Seven quantum particles joined as a network of 10 bonds: bounds from springs

Seven distinguishable particles of mass 1 move in the two-dimensional continuum at zero total momentum. They are bonded along 12, 16, 23, 26, 27, 34, 45, 47, 56, 67, and H = Σpᵢ²/2mᵢ + Σ_bonds v(r), with ħ = 1. Bound the ground-state energy E for v = ln r and v = r.

Bounds are rounded outwards (lower ones down, upper ones up), and the constants in their formulas in the safe direction. Percentages come from the printed numbers.

If the kinetic energy is at least Σap², with each p conjugate to its bond, then E is at least the sum of the lowest levels e(a) of ap² + v. The naive split divides each particle's 1/2m equally among its bonds. Any springs kr²/2 on the bonds give a split that wastes nothing: if their ground state has ⟨r²⟩ = D on a bond, then a = kD²/2 and p = Σₗ⟨rₗ·r⟩pₗ/⟨r²⟩ (optimized Hall–Post). In the tables D, a and e are rounded down in turn, and sums count each bond of a row. For k = 1 the normal modes' z = ω² solve (z² − 5z + 5)(z² − 7z + 9)(z² − 8z + 14) = 0, and are 1.38, 1.70, 2.59, 3.62, 5.30, 5.41, so Σω = ΣD ≈ 10.62.
bonds | naive a | D | a
12, 16 | 1/4 + 1/8 = 3/8 | 1.07197 | 0.57455
23, 56 | 1/8 + 1/4 = 3/8 | 1.11421 | 0.62073
26 | 1/8 + 1/8 = 1/4 | 0.92450 | 0.42735
27, 67 | 1/8 + 1/6 = 7/24 | 0.98952 | 0.48957
34, 45 | 1/4 + 1/6 = 5/12 | 1.13800 | 0.64752
47 | 1/6 + 1/6 = 1/3 | 1.06617 | 0.56835

For v = ln r, scaling gives e(a) ≥ 0.526508 + (ln a)/2. The best springs obey k ∝ 1/D, solved by iteration (0.06 s) and rounded.
bond | naive e | e at k = 1 | tuned k | D | a | e
12 (×2) | 0.0360 | 0.2494 | 0.83 | 1.16425 | 0.56252 | 0.2388
23 (×2) | 0.0360 | 0.2880 | 0.77 | 1.25698 | 0.60829 | 0.2779
26 | −0.1667 | 0.1014 | 1 | 0.96561 | 0.46620 | 0.1449
27 (×2) | −0.0896 | 0.1693 | 0.93 | 1.04041 | 0.50334 | 0.1832
34 (×2) | 0.0887 | 0.3092 | 0.74 | 1.30641 | 0.63148 | 0.2966
47 | −0.0228 | 0.2439 | 0.82 | 1.17814 | 0.56908 | 0.2446
Summing over bonds gives E ≥ −0.0473 (naive), 2.3771 (k = 1) and 2.3825 (tuned k). Parabolas α + 1.07 kr²/2 that touch v lie above it, so envelope theory gives Σα + Σω ≤ −4.4176 + 9.6688 × √1.07, and E ≤ 5.5839. A Gaussian with variances sD has ⟨H⟩ ≤ 2.4172/s + 5 ln s + 1.3319, so E ≤ 2.6978 at s = 0.483. Write it as exp(−ρ²/4s). Any function of this hyperradius ρ sees at most −0.80574∇² + 10 ln ρ − 10.664 in 12 dimensions, the operator that reproduces those terms, so E ≤ 2.6303.
Thus 2.3825 ≤ E ≤ 2.6303. Relative to ⟨T⟩ = 5, the three splits fall short by 54%, 5.1% and 5.0%, and the envelope misses by 59%. Tuning the springs closes 2% of the gap left at k = 1.

For v = r, scaling gives e(a) ≥ 1.73721 a^(1/3). The best springs obey k ∝ 1/√D, solved by iteration (0.06 s) and rounded.
bond | naive e | e at k = 1 | tuned k | D | a | e
12 (×2) | 1.252 | 1.44420 | 0.92 | 1.11244 | 0.56926 | 1.43975
23 (×2) | 1.252 | 1.48190 | 0.9 | 1.17095 | 0.61700 | 1.47892
26 | 1.094 | 1.30851 | 1 | 0.94345 | 0.44504 | 1.32633
27 (×2) | 1.152 | 1.36916 | 0.96 | 1.01439 | 0.49391 | 1.37320
34 (×2) | 1.297 | 1.50292 | 0.88 | 1.20630 | 0.64027 | 1.49729
47 | 1.204 | 1.43898 | 0.92 | 1.11264 | 0.56946 | 1.43992
Summing over bonds gives E ≥ 12.204 (naive), 14.34385 (k = 1) and 14.34457 (tuned k). Parabolas α + 1.04 kr²/2 that touch v lie above it, so envelope theory gives Σα + Σω ≤ 5.212 + 10.193 × √1.04, and E ≤ 15.607. A Gaussian with variances sD has ⟨H⟩ ≤ 2.5482/s + 13.174 √s, so E ≤ 14.399 at s = 0.531. Functions of its hyperradius see at most −0.84940∇² + 3.8830 ρ in 12 dimensions, so E ≤ 14.386.
Thus 14.34457 ≤ E ≤ 14.386. Relative to the best upper bound, the three splits fall short by 15%, 0.29% and 0.29%, and the envelope misses by 8.5%. Tuning the springs closes 2% of the gap left at k = 1.